Testing the textbook uncertainty estimate for a linear-plus-quadratic potential in four dimensions

A particle in four dimensions has H = −∇² + V with V = 4r² + 9r (ħ²/2m = 1). E₀ is its lowest energy with angular momentum ℓ = 1. The kinetic energy here is at least 9/⟨r²⟩. Let C be the minimum over s > 0 of F = 9/s² + V(s). Prove or refute the claim E₀ ≥ C.

Bounds, including those on C, are rounded outwards (lower ones down, upper ones up). Gaps and percentages come from the rounded numbers as printed.

Writing ψ = rYf(r), with Y a spherical harmonic, makes f a radial function in 6 dimensions, with ∇²f = f″ + 5f′/r and weight r⁵.

Jensen's inequality would settle it if V were convex in r², but 9r is concave in it. Here F = 4s² + 9s + 9/s², and
  s²(F − 659/30) = 4s⁴ + 9s³ − 659s²/30 + 9 = (s − 1)²(4s² + 17s + 3/2) + (98/15)(s − 15/14)² ≥ 0
while F(1) = 4 + 9 + 9 = 22. So C is at most that, and at least 659/30 > 21.966.

The state f = e^(−a²r²/2) has ⟨rⁿ⁺²⟩/⟨rⁿ⟩ = (n + 6)/(2a²) and ⟨r⟩ = 15√π/(16a), and kinetic energy 3a². So ⟨H⟩ = 3a² + 12/a² + 135√π/(16a), which has a minimum near a = 1.69, and a = 5/3 gives E₀ ≤ 25/3 + 108/25 + 81√π/16 = 949/75 + 81√π/16 < 21.627. That is less than C, so the claim is false.

A valid lower bound. For real W(r), integrating ‖f′ + Wf‖² by parts gives H = A†A + U, with A = d/dr + W and U = V + div W − W², where div W = W′ + 5W/r (it is enough to treat f that vanish near r = 0). As A†A ≥ 0, E₀ ≥ inf U, and a number lies under U if the difference can be written with no negative term. With W = br + a, U = (4 − b²)r² + (9 − 2ab)r + 6b − a² + 5a/r, and inf U is largest near a = 0.902 and b = 2.00. For W = 2r + 1,
  div W = 12 + 5/r and W² = 4r² + 4r + 1
  U = 5r + 11 + 5/r
  r(U − 21) = 5r² − 10r + 5 = 5(r − 1)² ≥ 0
so E₀ ≥ 21.

So 21.000 ≤ E₀ ≤ 21.627, a gap of 2.9% of the height above the bottom of the well. Numerically (uncertified) E₀ ≈ 21.6083. On the same scale the lower bound misses it by 2.8%, and the upper by 0.087%. C ≈ 21.9918 lies above the numerical E₀ by 1.8% of that scale.